Quantum free energy of a quartic–sextic well at T = 1/2

With ħ and Boltzmann's constant 1, H = p²/2 + V on the whole line, and V = x⁶ + x⁴ + (1/2)x². Bound F = −T ln Z, where Z = tr e^(−H/T).

Bounds are rounded outwards (lower ones down, upper ones up), and the gaps between them come from the printed numbers, unless stated otherwise.

Take a Gaussian state centred at 0 with variances 1/5 in x and 9/7 in p. By Wick, ⟨x⁶⟩ = 3/25, ⟨x⁴⟩ = 3/25 and ⟨x²⟩ = 1/5, so ⟨H⟩ = 9/14 + 3/25 + 3/25 + 1/10 = 172/175. The variances' product is (n + ½)² = 9/35, and that Bose occupation n gives the entropy S = (n + 1)ln(n + 1) − n ln n ≈ 0.0422. Any state has ⟨H⟩ − TS ≥ F (Gibbs–Bogoliubov), so F ≤ 0.9618.

Oscillator states |n⟩ of frequency 5/2 have ⟨H⟩ = (4/25)n³ + (12/25)n² + (201/100)n + 193/200, whose lowest values are 0.965, 3.615, 8.185, 15.635, 26.925. By Peierls's inequality their Boltzmann factors sum to at most Z, so all those with n ≤ 39 together give F ≤ 0.9626.

From below, V = (3/2)x² − 5/27 + P with P = (x² + 5/3)(x² − 1/3)² ≥ 0. Dropping P lowers every level, and leaves a harmonic well with floor −5/27 and ω² = 3. The floor plus T ln(2 sinh(ω/2T)), about −0.1852 + 0.8501, gives F ≥ 0.6649.

Golden–Thompson, tr e^(A+B) ≤ tr e^A e^B, puts F above its classical value: Z ≤ √(T/2π) ∫e^(−V/T). The first factor is 0.282095, and interval arithmetic puts the integral at most 1.1582, so F ≥ 0.5593. Keeping ω²x²/2 with the kinetic energy, for ω = 2, Mehler's kernel gives Z ≤ √(ω/(2π sinh(ω/T))) ∫exp((κx² − V)/T) with κ = ω²/2 − Tω tanh(ω/2T) ≈ 1.036. The first factor is 0.1080, and with κ unrounded the integral is at most 1.706, so F ≥ 0.8457.

Jensen's inequality for paths about their centroid (Feynman–Hibbs) smears V with variance 1/(12T) = 1/6 into x⁶ + (7/2)x⁴ + (11/4)x² + 17/72. The same formula then bounds Z from below, with an integral of at least 0.421352, so F ≤ 1.0649. Binding paths to their centroid with frequency ω = 8/3 (Feynman–Kleinert) cuts the variance to v = (T/ω²)(u coth u − 1) ≈ 0.119, where u = ω/2T, and adds T ln(sinh u/u) − ω²v/2 ≈ 0.0708. The potential is then about x⁶ + 2.785x⁴ + 1.851x² + 0.1981. Unrounded, it gives an integral of at least 0.5255, so F ≤ 0.9545.

Another split, picked for its gap in a larger basis, is V = (11/2)x² − 3 + P with P = (x² + 3)(x² − 1)². Now keep P, and let Π project on the harmonic well's lowest states. The levels of ΠHΠ bound F from above. Replacing P by the smaller PΠ(ΠPΠ)⁻¹ΠP (Bazley–Fox) bounds it from below, and changes only finitely many harmonic levels, so the rest sum exactly. Gaps are relative to the estimated mean energy above V's minimum, Δ ≈ 0.956.
states | F ≥ | F ≤ | gap/Δ | time
2 | 0.914 | 1.020 | 11% | <0.01 s
4 | 0.923 | 0.946 | 2.4% | <0.01 s
6 | 0.9310 | 0.9329 | 0.20% | <0.01 s
8 | 0.9311 | 0.9322 | 0.12% | <0.01 s
12 | 0.931339 | 0.931374 | 0.0037% | <0.01 s
16 | 0.9313423 | 0.9313448 | 0.00026% | <0.01 s
24 | 0.9313435 | 0.9313437 | 2.1×10⁻⁵% | <0.01 s
With 12 states the first levels lie in [0.9355, 0.9356], [3.3212, 3.3214], [6.580, 6.584], [10.488, 10.494], [14.90, 14.99]. With the first split, 12 states would leave an unrounded gap of 0.15% of Δ.

These are the bounds on F over a range of temperatures, with each simple method's parameters chosen anew.
T | harmonic: F ≥ | classical: F ≥ | Mehler: F ≥ | 24 states | Gaussian: F ≤ | Peierls: F ≤ | Hibbs: F ≤ | Kleinert: F ≤
2 | −0.290 | 0.094 | 0.235 | [0.302, 0.303] | 0.421 | 0.383 | 0.315 | 0.310
1 | 0.486 | 0.573 | 0.773 | [0.844, 0.845] | 0.894 | 0.888 | 0.879 | 0.859
1/2 | 0.664 | 0.559 | 0.845 | [0.931, 0.932] | 0.962 | 0.963 | 1.065 | 0.955
1/4 | 0.682 | 0.421 | 0.824 | [0.935, 0.936] | 0.966 | 0.964 | 1.746 | 0.963
1/8 | 0.682 | 0.284 | 0.789 | [0.935, 0.936] | 0.966 | 0.964 | 6.615 | 0.964